Two-sided bounds on the four lowest S levels of charges −3, −2, +4 with masses 2, 1, ∞

Particles 1, 2 and 3 have charges −3, −2, +4 and masses 2, 1, ∞, and move in continuous space. With ħ = 1,
H = p₁²/4 + p₂²/2 − 12/r₁ − 8/r₂ + 6/r₁₂,
where r₁ and r₂ are measured from particle 3.
The S sector has L = 0 and even parity. Its continuum starts at E∞ = −144, the 1s energy of the pair (1, 3). Enclose its lowest levels E₁ ≤ E₂ ≤ E₃ ≤ E₄, relative to the binding energies Bₖ = E∞ − Eₖ.

Bounds and the final ranges are rounded outwards (lower ends down, upper ends up). Gaps, shortfalls and percentages in the text come from the printed numbers, unless stated otherwise.

Dropping the repulsion. Removing the positive term 6/r₁₂ lowers every level and leaves the hydrogenic energies −144/n₁² − 32/n₂², of which those with both particles above 1s lie in the continuum. So E₁ ≥ −176.00000 (1s1s), E₂ ≥ −152.00000 (1s2s), E₃ ≥ −147.55556 (1s3s), E₄ ≥ −146.00000 (1s4s) and E₅ ≥ −145.28000 (1s5s). Particle 1's orbital is named first. The radial functions begin 1s ∝ exp(−24r₁), 1s ∝ exp(−8r₂), 2s ∝ (1 − 4r₂) exp(−4r₂), 3s ∝ (1 − (16/3)r₂ + 4.74r₂²) exp(−(8/3)r₂) and 4s ∝ (1 − 6r₂ + 8r₂² − (8/3)r₂³) exp(−2r₂).

Bazley's projection. Part of the repulsion can be put back: summed over the lowest j of these states, Cauchy–Schwarz gives 1/r₁₂ ≥ Σ |m⟩(D⁻¹)ₘₙ⟨n| with Dₘₙ = ⟨m|r₁₂|n⟩. For 1s1s, 1s2s, 1s3s and 1s4s,
D ≈ [0.200, −0.0673, −0.0292, −0.0176; −0.0673, 0.753, −0.230, −0.0977; −0.0292, −0.230, 1.69, −0.474; −0.0176, −0.0977, −0.474, 3.00],
6D⁻¹ ≈ [31.3, 3.19, 1.10, 0.462; 3.19, 8.75, 1.39, 0.524; 1.10, 1.39, 3.95, 0.676; 0.462, 0.524, 0.676, 2.13],
whose diagonal keeps 73%, 77%, 77% and 73% of their mean repulsions 42.8, 11.4, 5.15 and 2.92. Adding such a matrix, unrounded, to the j energies and diagonalizing gives the bounds below, for some of the j tried. States left out keep their energies, and are named in brackets where they set a bound.
j | up to | E₁ ≥ | E₂ ≥ | E₃ ≥ | E₄ ≥ | E₅ ≥
1 | 1s1s | −152.00000 (1s2s) | −147.55556 (1s3s) | −146.02927 | −146.00000 (1s4s) | −145.28000 (1s5s)
2 | 1s2s | −147.55556 (1s3s) | −147.28329 | −146.00000 (1s4s) | −145.28000 (1s5s) | −144.88889 (1s6s)
4 | 1s4s | −147.28302 | −145.28000 (1s5s) | −144.88889 (1s6s) | −144.65307 (1s7s) | −144.62221
5 | 1s5s | −147.28274 | −144.88889 (1s6s) | −144.65307 (1s7s) | −144.62419 | −144.50000 (1s8s)
6 | 1s6s | −147.28254 | −144.65307 (1s7s) | −144.62419 | −144.50000 (1s8s) | −144.39507 (1s9s)
11 | 1s11s | −147.28209 | −144.62419 | −144.25666 | −144.22223 (1s12s) | −144.18935 (1s13s)
14 | 1s14s | −147.28199 | −144.62419 | −144.25666 | −144.14223 (1s15s) | −144.13909
15 | 1s15s | −147.28197 | −144.62419 | −144.25666 | −144.13909 | −144.12500 (1s16s)
17 | 1s17s | −147.28194 | −144.62419 | −144.25666 | −144.13909 | −144.09877 (1s18s)
18 | 1s18s | −147.28193 | −144.62419 | −144.25666 | −144.13909 | −144.08865 (1s19s)
19 | 1s19s | −147.28192 | −144.62419 | −144.25666 | −144.13909 | −144.08709
24 | 1s24s | −147.28189 | −144.62419 | −144.25666 | −144.13909 | −144.08709

Temple and Lehmann. Take the bound on E₅, rounded down, as ρ = −144.0871. No level lies between E₄ and ρ, so (H − E₄)(H + 144.0871) ≥ 0. Any ψ with ⟨H⟩ < −144.0871 and variance σ² then gives E₄ ≥ ⟨H⟩ − σ²/(−144.0871 − ⟨H⟩). Temple's bound uses the fourth Rayleigh–Ritz function, and Lehmann's the function that maximizes the right-hand side, among
ψ = P(Ω) exp(−24r₁ − 0.27r₂) + P(Ω − 2) exp(−24r₁ − 2.5r₂) + P(Ω − 1) exp(−28r₁ − 28r₂),
where each P(n) is any polynomial of degree n in r₁, r₂, r₁₂ (absent for n < 0). For φ = exp(−24r₁ − 0.27r₂), with θᵢ the angle at particle i,
Hφ/φ ≈ −144.04 − 7.73/r₂ + 6/r₁₂,
[H, r₁₂]φ/φ ≈ −1.5/r₁₂ + 12 cos θ₁ + 0.27 cos θ₂,
so a factor 1 + 4r₁₂ cancels φ's pole at r₁₂ = 0. The table gives the Ritz upper bound, that function's variance, the two lower bounds, and the gap from Lehmann to Ritz.
Ω | terms | Ritz | σ² | Temple | Lehmann | gap/B₄ | seconds
1 | 5 | 47.51 | 73700 | – | – | – | 0.01
2 | 15 | −144.1064 | 1.71 | −233 | −144.181 | 0.58 | 0.02
3 | 34 | −144.1236 | 0.393 | −155 | −144.157 | 0.26 | 0.05
4 | 65 | −144.1282 | 0.186 | −148.7 | −144.141 | 0.099 | 0.2
5 | 111 | −144.1289 | 0.0255 | −144.74 | −144.1382 | 0.072 | 0.5
6 | 175 | −144.1290 | 0.00973 | −144.37 | −144.1339 | 0.038 | 1
7 | 260 | −144.1290 | 7.85e-4 | −144.148 | −144.1302 | 0.0093 | 4
Up to Ω = 1 the Ritz value exceeds −144.0871, so no lower bound is given. Interval arithmetic certifies −144.1302 ≤ E₄ ≤ −144.1290, and the upper bound gives the scale B₄ ≈ 0.1290.

A certificate of 11 terms:
ψ = (1 + 1.4r₂ − 1.1r₂² + 0.12r₂³ + 0.000042r₂r₁₂²) exp(−24r₁ − 0.27r₂) + (−1.4 − 6.1r₂) exp(−24r₁ − 2.5r₂) + (−0.53 − 170r₂r₁₂ − 77r₁r₁₂ + 28r₁₂²) exp(−28r₁ − 28r₂)
has ⟨H⟩ ≈ −144.1022 and σ² ≈ 8.53e-4. Subtracting 8.53e-4/0.0151 gives E₄ ≥ −144.159, which is 0.23 B₄ short of the upper bound. Refitting without each term in turn, with unrounded coefficients, multiplies the shortfall by 1.0, 1.0, 1.1, 1.4, 1.0, 1.0, 1.0, 1.0, 1.0, 1.0, 1.0. With so few terms the bound is still weaker than Bazley's −144.13909.

Uncertified moments of three trial functions for E₄, where a cusp is the mean logarithmic slope of ψ at contact:
function | Ritz, Ω = 2 | Lehmann, Ω = 2 | Ritz, Ω = 7
⟨r₁⟩ | 0.06250 | 0.06250 | 0.06250
⟨r₂⟩ | 17.22 | 15.44 | 11.62
⟨r₁₂⟩ | 17.22 | 15.44 | 11.62
⟨1/r₁₂⟩ | 0.1035 | 0.07167 | 0.1293
cusp in r₁ (Kato's value: −24) | −24.00 | −24.00 | −24.00
cusp in r₂ (Kato's value: −8) | −16.04 | −24.56 | −8.094
cusp in r₁₂ (Kato's value: 4) | 2.93 | 0.733 | 3.95

Level 3. The lower bound on E₄, rounded down, now serves as ρ = −144.131, with
ψ = P(Ω) exp(−24r₁ − 0.47r₂) + P(Ω − 2) exp(−24r₁ − 3.4r₂) + P(Ω − 1) exp(−28r₁ − 28r₂). Its first term has Hφ/φ ≈ −144.11 − 7.53/r₂ + 6/r₁₂.
Ω | terms | Ritz | σ² | Temple | Lehmann | gap/B₃ | seconds
1 | 5 | −0.34 | 6970 | – | – | – | 0.01
2 | 15 | −144.202 | 2.01 | −173 | −144.302 | 0.43 | 0.02
3 | 34 | −144.2273 | 0.690 | −151.4 | −144.238 | 0.046 | 0.05
4 | 65 | −144.2316 | 0.188 | −146.2 | −144.2369 | 0.023 | 0.2
5 | 111 | −144.2319 | 0.0129 | −144.36 | −144.2360 | 0.018 | 0.4
6 | 175 | −144.2320 | 0.00197 | −144.252 | −144.2337 | 0.0073 | 1
7 | 260 | −144.2320139 | 1.4004e-4 | −144.2335 | −144.23234 | 0.0014 | 3
Up to Ω = 1 the Ritz value exceeds −144.131, so no lower bound is given. So −144.23234 ≤ E₃ ≤ −144.2320139, and the upper bound gives the scale B₃ ≈ 0.2320.

A certificate of 10 terms:
ψ = (1 − 1.8r₂ + 0.95r₂² + 0.00074r₁₂² − 0.13r₂³ − 0.00011r₁₂³) exp(−24r₁ − 0.47r₂) + (−1 − 1.3r₂ − 0.031r₁₂) exp(−24r₁ − 3.4r₂) + (−0.012) exp(−28r₁ − 28r₂)
has ⟨H⟩ ≈ −144.16040 and σ² ≈ 0.002287. Subtracting 0.002287/0.0294 gives E₃ ≥ −144.2382, which is 0.027 B₃ short of the upper bound. Refitted without each term in turn, the shortfall grows by factors of 1.5, 2.2, 4.0, 1.0, 8.8, 1.0, 1.5, 1.2, 1.0, 1.0.

Lehmann's bound on E₃ at Ω = 5, with other proved values of ρ, each rounded down, and its shortfall from the upper bound −144.2320139:
level that ρ bounds, and how | ρ | E₃ ≥ | shortfall/B₃
E₄, Bazley, j = 11 | −144.22223 | −144.44 | 0.90
E₄, Bazley, j = 24 | −144.1391 | −144.2451 | 0.056
E₄, as above | −144.131 | −144.2360 | 0.017

Level 2. The lower bound on E₃, rounded down, now serves as ρ = −144.233, with
ψ = P(Ω) exp(−24r₁ − 0.71r₂) + P(Ω − 2) exp(−24r₁ − 4.1r₂) + P(Ω − 1) exp(−28r₁ − 28r₂). Its first term has Hφ/φ ≈ −144.25 − 7.29/r₂ + 6/r₁₂.
Ω | terms | Ritz | σ² | Temple | Lehmann | gap/B₂ | seconds
1 | 5 | −144.45 | 1.69 | −152.3 | −145.06 | 1.1 | 0.02
2 | 15 | −144.517 | 6.09 | −166 | −144.565 | 0.090 | 0.03
3 | 34 | −144.5320 | 1.39 | −149.2 | −144.5380 | 0.011 | 0.08
4 | 65 | −144.5336 | 0.230 | −145.30 | −144.5372 | 0.0067 | 0.2
5 | 111 | −144.5337 | 0.0193 | −144.598 | −144.5366 | 0.0054 | 0.4
6 | 175 | −144.53371 | 0.00181 | −144.5398 | −144.53472 | 0.0019 | 1
7 | 260 | −144.533719 | 2.08e-4 | −144.53442 | −144.53399 | 5.1e-4 | 3
At Ω = 2, by the unrounded values, Lehmann gives up about 0.18 in ⟨H⟩ to cut σ² from 6.09 to 0.0232. So −144.53399 ≤ E₂ ≤ −144.533719, and the upper bound gives the scale B₂ ≈ 0.5337.

A certificate of 9 terms:
ψ = (1 − 2r₂ − 0.02r₁₂ + 0.56r₂² + 0.0057r₁₂² + 0.17r₂³ − 0.0000095r₁r₂²) exp(−24r₁ − 0.71r₂) + (−0.99 − 1.5r₂) exp(−24r₁ − 4.1r₂)
has ⟨H⟩ ≈ −144.29815 and σ² ≈ 0.015696. Subtracting 0.015696/0.06515 gives E₂ ≥ −144.5391, which is 0.010 B₂ short of the upper bound. Refitted without each term in turn, the shortfall grows by factors of 1.7, 2.3, 1.1, 1.6, 1.3, 4.0, 1.0, 1.7, 1.3.

Where the slack in E₂ is. By quadrature, each range of the larger distance holds these shares of the Ritz function's probability and variance:
max(r₁, r₂) | probability at Ω = 5 | σ² at Ω = 2 | σ² at Ω = 5
below 0.02 | < 0.1% | 3.1% | 9.1%
0.02 to 0.2 | 0.8% | 91.4% | 75.9%
0.2 to 3 | 59.9% | 5.1% | 13.9%
3 to 7 | 39.0% | 0.3% | 0.8%
above 7 | 0.3% | 0.1% | 0.3%

Level 1. The lower bound on E₂, rounded down, now serves as ρ = −144.54, with
ψ = P(Ω) exp(−24r₁ − 4.1r₂) + P(Ω − 1) exp(−41r₁ − 41r₂). Its first term has Hφ/φ ≈ −152.405 − 3.9/r₂ + 6/r₁₂.
Ω | terms | Ritz | σ² | Temple | Lehmann | gap/B₁ | seconds
0 | 1 | −144.766 | 256 | −1278 | −1278 | 490 | 0.01
1 | 5 | −145.981 | 70.1 | −195 | −178 | 14 | 0.01
2 | 14 | −146.251 | 24.8 | −161 | −149.9 | 1.6 | 0.02
3 | 30 | −146.281 | 8.14 | −151.0 | −147.3 | 0.44 | 0.06
4 | 55 | −146.289 | 2.21 | −147.6 | −146.48 | 0.083 | 0.1
6 | 140 | −146.2904 | 0.0768 | −146.335 | −146.2951 | 0.0021 | 0.9
8 | 285 | −146.290489 | 0.00175 | −146.29149 | −146.29060 | 4.8e-5 | 4
At Ω = 2, by the unrounded values, Lehmann gives up about 0.18 in ⟨H⟩ to cut σ² from 24.8 to 5.82. So −146.29060 ≤ E₁ ≤ −146.290489, and the upper bound gives the scale B₁ ≈ 2.290.

A certificate of 8 terms:
ψ = (1 + 2.4r₁₂ − 6.4r₁r₂ + 6.4r₁r₁₂ − 3.8r₁₂² + 14r₂³ + 1.9r₁₂³) exp(−24r₁ − 4.1r₂) + (120r₁r₁₂) exp(−41r₁ − 41r₂)
has ⟨H⟩ ≈ −145.80 and σ² ≈ 3.86. Subtracting 3.86/1.26 gives E₁ ≥ −148.9, which is 1.1 B₁ short of the upper bound. Refitted without each term in turn, the shortfall grows by factors of 4.5, 2.6, 1.2, 1.2, 1.6, 11, 1.2, 1.6. With so few terms the bound is still weaker than Bazley's −147.28189.

What mattered for E₁. With the space at Ω = 4 restricted in one way at a time, the unrounded bounds lie this far from the unrounded Ritz value at Ω = 8, in units of B₁:
restriction | terms | Ritz above | Lehmann below
full space | 55 | 4.4e-4 | 0.080
without exp(−41r₁ − 41r₂) | 35 | 0.0016 | 0.36
no r₁₂ in P | 25 | 0.036 | 1.6
even powers of r₁₂ in P | 35 | 0.010 | 1.3
P linear in r₁₂ | 41 | 8.4e-4 | 0.31
P quadratic in r₁₂ | 50 | 4.4e-4 | 0.087
exact cusps for each exponential | 29 | 0.0034 | 0.42

Bazley's slack. At j = 24, with an eigenvector of about 0.783 1s1s − 0.621 1s2s − 0.014 1s4s − 0.0097 1s5s + …, the bound E₁ ≥ −147.28189 falls short of the best upper bound by 0.43 B₁. By the unrounded bounds, adding the single state 2s2s recovers 0.023% of the shortfall, 2p2p 3.6%, 2s3s 0.0035%, 2p3p 0.16%, 3s2s 0.0036% and 3p2p 0.52%. These gains needn't add, and these states together recover 5.1%.

What follows. Far out, particle 2 feels −2/r, so B = 2/ν² defines an effective quantum number ν. The last 3 columns show how far each lower bound falls short of the best upper one, divided by that level's scale.
k | Bₖ | ν | no repulsion | Bazley | Lehmann
1 | 2.290489 to 2.290600 | 0.934 to 0.935 | 13 | 0.43 | 4.8e-5
2 | 0.533719 to 0.533990 | 1.935 to 1.936 | 14 | 0.17 | 5.1e-4
3 | 0.2320139 to 0.2323400 | 2.933 to 2.937 | 14 | 0.11 | 0.0014
4 | 0.1290 to 0.1302 | 3.91 to 3.94 | 15 | 0.078 | 0.0093